Extinction rate of a population with splitting, drift and pair reproduction

Each site of an infinite chain is empty (0) or holds a particle (1). Strings of adjacent sites change as follows:
1 → 0 at rate 1
010 → 101 at rate 0.5
01 → 10 at rate 0.75
110 → 111 and 011 → 111 at rate 0.75 each
Bound the gap α above the empty state: the supremum of the rates at which the mean particle number decays exponentially from every finite start.

Bounds are rounded outwards (lower ones down, upper ones up). Percentages come from the printed bounds.

Let [w] count the occurrences of a pattern w, with * for any site, and let a prime denote the expected rate of change. Empty sites can be eliminated, as in [10] = [1] − [11]. Then
[1]′ = −0.5[1] + 0.5[11] − [111]
[11]′ = −1.25[11] + 1.75[1*1] − 2.5[111] + 0.25[1*11] + 0.25[11*1] − 0.5[1111]
[111]′ = 1.5[11] − 5.25[111] + 1.25[1*11] + 2[11*1] − 2.5[1111] + 0.5[11*11] − 0.5[11111]

Lower bounds. These equations need not close. It is enough to find a combination F, at least a multiple of the particle number, with F′ ≤ −γF in every finite configuration; then α ≥ γ.
- F = [1] has F′ = −0.5[1] + 0.5[11] − [111]. On the configurations 1, 11, 101, 111, 1001, 1011, 1101, 1111, −F′/F is 0.50, 0.25, 0.50, 0.50, 0.50, 0.33, 0.33, 0.63. In general −F′ − 0.25F = 0.25[010] + 0.75[111] ≥ 0, so α ≥ 0.25.
- F = 20[1] + [11] − 4[111] = 17[1] + 3[01] + 4[011] has F′ = −10[1] + 2.75[11] + 1.75[1*1] − 1.5[111] − 4.75[1*11] − 7.75[11*1] + 9.5[1111] − 2[11*11] + 2[11111]. On the configurations 1, 11, 101, 111, 1001, 1011, 1101, 1111, −F′/F is 0.50, 0.42, 0.46, 0.42, 0.50, 0.50, 0.55, 0.46. In general −F′ − 0.41F = 0.05[1] + 0.16[11] + 1.75[0010] + 0.18[0110] + 3[1011] + 7.75[1101] + 2.82[1111] + 2[11011] ≥ 0, so α ≥ 0.41.

Upper bounds. Ending the process once its particles span more than 3 sites only speeds the decay. The shapes 1, 11, 101, 111 then have the generator G = [[−1.5,0,0.5,0], [2,−4.25,0.75,1.5], [2,0.75,−4.5,0], [0,2,1,−5.25]]. The vector f = (12, 14, 10, 9) has −Gf = (13, 14.5, 10.5, 9.25) ≤ 1.09f, so α ≤ 1.09. Widths 2, 4, 6, 9, 12 with f optimized give 1.51, 0.862, 0.643, 0.527, 0.494 (the last in 4 s).

An F with F′ ≥ −γF likewise gives α ≤ γ. Linear programs over the patterns up to each length, verified in integers, give:
length | α ≥ | α ≤ | seconds
1 | 0.250 | 1.00 | 0.2
2 | 0.250 | 0.797 | 0.2
3 | 0.417 | 0.589 | 0.2
4 | 0.464 | 0.538 | 0.3
5 | 0.477 | 0.512 | 0.4
6 | 0.4811 | 0.499 | 0.8
8 | 0.4817 | 0.4874 | 12

So 0.4817 ≤ α ≤ 0.4874, a width of 1.2% of the upper bound. Counts of single sites reach 51% of the upper bound.